Is there a gap in a qubit chain with the moves 010 ↔ 011 and 100 ↔ 111?

Each site of an infinite chain has the states |0⟩, |1⟩, and H = Σhᵢ, where hᵢ acts on 3 consecutive sites as P₁ + P₂ + P₃, with orthogonal projectors on
P₁: 2|010⟩ − |011⟩
P₂: |100⟩ − 3|111⟩
P₃: |101⟩
Bound Δ, the infimum of the positive spectrum over all finite defects and domain walls between zero-energy states.

All bounds are rounded outwards (lower ones down, upper ones up). The percentage width comes from the printed bounds, as does the percentage after “at least”, which is rounded down.

Up to period 3, the repeating pattern on which no term acts is 0.

Upper bounds. H maps a finite defect in such patterns only to other shapes and positions of it, and any positive level among these is at least Δ. A search of hundreds of defects for low levels gave this example:
- …000 10011111 000… reaches more than 1000 shapes. Keeping 3, 10, 40, 200, 1000 of them, always adding the narrowest neighbour (widths up to 8, 8, 8, 9, 11), and minimizing ⟨H²⟩/⟨H⟩, which ignores zero modes, gives Δ ≤ 1.86, 0.116, 0.0449, 0.04382, 0.043662.

On 4 sites, h₁+h₂ splits the strings on which it acts into connected classes:
0010 0011 (and 1 more with this spectrum): [[4,−2], [−2,1]]/5, eigenvalues 0, 1
0100 0101 0110 0111: [[9,0,−4,−3], [0,18,0,−4], [−4,0,2,0], [−3,−4,0,11]]/10, characteristic polynomial 250x⁴ − 1000x³ + 1235x² − 470x + 1, eigenvalues 0.00214, 0.746, 1.25, 2.00
1001 1100 1111: [[1,0,−3], [0,1,−3], [−3,−3,18]]/10, eigenvalues 0, 1/10, 19/10
1010 1011: [[9,−2], [−2,6]]/5, eigenvalues 1, 2
1101: 1

On 5 sites, h₁+h₂+h₃ has these lowest classes:
00010 00011: [[4,−2], [−2,1]]/5, eigenvalues 0, 1
00100 00101 00110 00111: [[9,0,−4,−3], [0,18,0,−4], [−4,0,2,0], [−3,−4,0,11]]/10, characteristic polynomial 250x⁴ − 1000x³ + 1235x² − 470x + 1, eigenvalues 0.00214, 0.746, 1.25, 2.00
01000 01001 01010 01011 01100 01101 01110 01111: [[9,0,0,0,−4,0,−3,0], [0,9,0,0,0,−4,0,−3], [0,0,26,−4,0,0,−4,0], [0,0,−4,20,0,0,0,−4], [−4,0,0,0,3,0,0,−3], [0,−4,0,0,0,12,0,0], [−3,0,−4,0,0,0,11,0], [0,−3,0,−4,−3,0,0,20]]/10, eigenvalues 0.0400, 0.578, 0.788, 1.27, …
10000 10010 10011 11000 11001 11100 11110 11111: [[1,0,0,0,0,−3,0,0], [0,9,−4,0,0,0,−3,0], [0,−4,3,0,0,0,0,−3], [0,0,0,1,0,0,−3,0], [0,0,0,0,1,0,0,−3], [−3,0,0,0,0,10,0,−3], [0,−3,0,−3,0,0,18,0], [0,0,−3,0,−3,−3,0,27]]/10, eigenvalues 0, 0.0261, 0.0543, 1/10, 1, …
10001 11101: [[1,−3], [−3,19]]/10, characteristic polynomial 10x² − 20x + 1, eigenvalues (10 − 3√10)/10, (10 + 3√10)/10
11010 11011: [[9,−2], [−2,6]]/5, eigenvalues 1, 2

Lower bounds. Let εₘ be the least nonzero level of m consecutive terms with open ends. Terms more than 2 apart commute, so their products are ≥ 0, and ‖h‖ ≤ 1. Squaring the block and adding its translates, as Knabe did, then gives Δ ≥ (mεₘ − 2²)/(m − 2), which no length below makes positive. More flexibly, a semidefinite program makes Σᵢⱼhᵢhⱼ/(m − |i − j|) − γΣhᵢ/m + Y⊗1 − 1⊗Y ≥ 0 on the block, where Y acts on the excited states of m − 1 terms, within each class of strings that they connect. Over all translates Y cancels and only distant products are missing, so H² ≥ γH and Δ ≥ γ.
m | largest matrix | εₘ ≥ | in the class of | unknowns in Y | γ | seconds
3 | 8 | 0.00213 | 00100 | 19 | fails (≈ −1.1) | 0.02
4 | 16 | 0.00213 | 000100 | 91 | fails (≈ −0.14) | 0.03
5 | 32 | 0.00213 | 0000100 | 375 | 0.0300 | 0.1
6 | 64 | 0.00213 | 00000100 | 1447 | 0.04308 | 1
7 | 128 | 0.00213 | 000000100 | 5671 | 0.043607 | 32
8 | 256 | 0.00213 | 0000000100 | – | not run | 0.09

What mattered at m = 6. Each version of that inequality is limited by a worst block state (uncertified), whose products at distance 0, 1, … add up to about the best γ, in units of its energy. With Y = 0 it has 28, 8, 59, 3, 1, 1% of its energy on successive terms, whereas Y forces equal shares.
version | % of its energy in the leading parts of h | products by distance | γ
Y = 0 | P₂: 97, P₁: 3, the rest: <1 | 1.000, −0.227, −1.217, 0.041, 0.028, 0.0004 | none
no products beyond distance 2 | P₂: 70, P₃: 25, P₁: 5 | 1.000, −0.558, −0.754 | none
full | P₂: 87, P₁: 9, P₃: 4 | 1.0000, −0.7940, −0.2180, 0.0504, 0.0038, 0.0009 | 0.04308

So 0.043607 ≤ Δ ≤ 0.043662, a width of 0.13% of the upper bound. The level ε₈ ≤ 0.00214, with ≈0, ≈0, ≈0, ≈0, ≈0, ≈0, 50, 50% of its energy on successive terms, lies at least 95% below Δ: the ends put it inside the bulk gap.